First stop band for sound in a laminate of four layers

Longitudinal waves cross an infinite laminate of period 1, obeying −(p u′)′ = λ w u with λ = (2πν)². Its layers have thicknesses d = 0.4, 0.1, 0.1 and 0.4, moduli p = 2, 10, 1 and 50, and densities w = 5, 1, 3 and 3. Bound the frequencies ν₁ and ν₂ at the edges of the first gap.

Bounds are rounded outwards (lower ones down, upper ones up). Percentages come from the printed numbers, and those after “at least” are rounded down.

The edges are the two lowest antiperiodic eigenvalues λⱼ = 1/xⱼ, and by Hadamard's theorem the period's transfer matrix has (2 + tr T)/4 = Π(1 − λxⱼ). A layer with r = d/p, m = wd and φ² = λrm multiplies (u, pu′) by [[cos φ, r sin φ/φ], [−λm sin φ/φ, cos φ]]. The running product T is a power series with exact rational coefficients, shown here cut short and rounded:

through layer | r | m | T₁₁ | T₁₂ | T₂₁ | T₂₂
1 | 0.2 | 2 | 1 − 0.2λ + 0.0066667λ² | 0.2 − 0.013333λ | −2λ + 0.13333λ² | 1 − 0.2λ + 0.0066667λ²
2 | 0.01 | 0.1 | 1 − 0.2205λ + 0.0081034λ² | 0.21 − 0.015435λ | −2.1λ + 0.15435λ² | 1 − 0.2205λ + 0.0081034λ²
3 | 0.1 | 0.3 | 1 − 0.4455λ + 0.027933λ² | 0.31 − 0.041135λ | −2.4λ + 0.2535λ² | 1 − 0.2985λ + 0.016394λ²
4 | 0.008 | 1.2 | 1 − 0.4695λ + 0.032134λ² | 0.318 − 0.0450238λ | −3.6λ + 0.80154λ² | 1 − 0.6753λ + 0.067788λ²

The full, unrounded product has
(2 + tr T)/4 ≈ 1 − 0.2862 λ + 0.0249805 λ² − 0.000802678 λ³ + 1.32235×10⁻⁵ λ⁴ − 1.32471×10⁻⁷ λ⁵ + …

The xⱼ are the Green's operator's eigenvalues, all positive, and Newton's identities give its traces sₙ = Σ xⱼⁿ:
s₁ = Σr Σm/4 = 0.318×3.6/4 = 0.2862
s₂ ≈ 0.2862 s₁ − 0.0249805 × 2 ≈ 0.0319494
s₃ ≈ 0.2862 s₂ − 0.0249805 s₁ + 0.000802678 × 3 ≈ 0.00440253
s₄ ≈ 0.2862 s₃ − 0.0249805 s₂ + 0.000802678 s₁ − 1.32235×10⁻⁵ × 4 ≈ 0.000638725
s₅ ≈ 0.2862 s₄ − 0.0249805 s₃ + 0.000802678 s₂ − 1.32235×10⁻⁵ s₁ + 1.32471×10⁻⁷ × 5 ≈ 9.53486×10⁻⁵

Since x₁ ≤ s₁, ν₁ ≥ 0.297 (Lyapunov, Krein). The ratio sₙ/sₙ₋₁ bounds x₁ from below, being a weighted mean of the xⱼ. Likewise the roots of (s₃ − xs₂)(s₅ − xs₄) = (s₄ − xs₃)² are Ritz values, and bound x₁ and x₂ from below. From these s₂ to s₅, x² − 0.22870x + 0.011522 ≈ 0, so x₁ ≥ 0.15376 and x₂ ≥ 0.0749. Each leaves less of s₅ for the other: x₁⁵ + x₂⁵ ≤ s₅, with x₂ ≤ x₁, gives x₁ ≤ 0.15621 and x₂ ≤ 0.0988. The exact traces confirm all four. Without rounding, in terms of ν = 1/(2π√x), and ending at other traces, against a true gap of about 0.13698 (uncertified, from the roots of 2 + tr T):

last trace | ν₁ | ν₂ | share of the gap proved
1 | ≥ 0.297 | ≥ 0.420 | none
2 | [0.376, 0.477] | ≥ 0.447 | none
3 | [0.393, 0.429] | ≥ 0.456 | 19.7%
4 | [0.399, 0.416] | [0.470, 0.933] | 39.4%
5 | [0.4026, 0.4059] | [0.506, 0.582] | 73.1%
6 | [0.40368, 0.40401] | [0.532, 0.547] | 93.4%
7 | [0.403791, 0.403820] | [0.5393, 0.5417] | 98.9%
8 | [0.4038009, 0.4038036] | [0.54055, 0.54092] | 99.8%
9 | [0.4038018, 0.4038021] | [0.540743, 0.540804] | 99.97%

Nine traces take 14 ms and forbid 0.4038021 < ν < 0.540743, a band 29% as wide as its central frequency. By their upper bounds, the two edges supply at least 54% and 30% of s₁, and 85% and 14% of s₃. The travel time is Σ√(rm) ≈ 0.632 + 0.0316 + 0.173 + 0.0980, so Bragg's condition gives ν ≈ 0.535, inside the gap.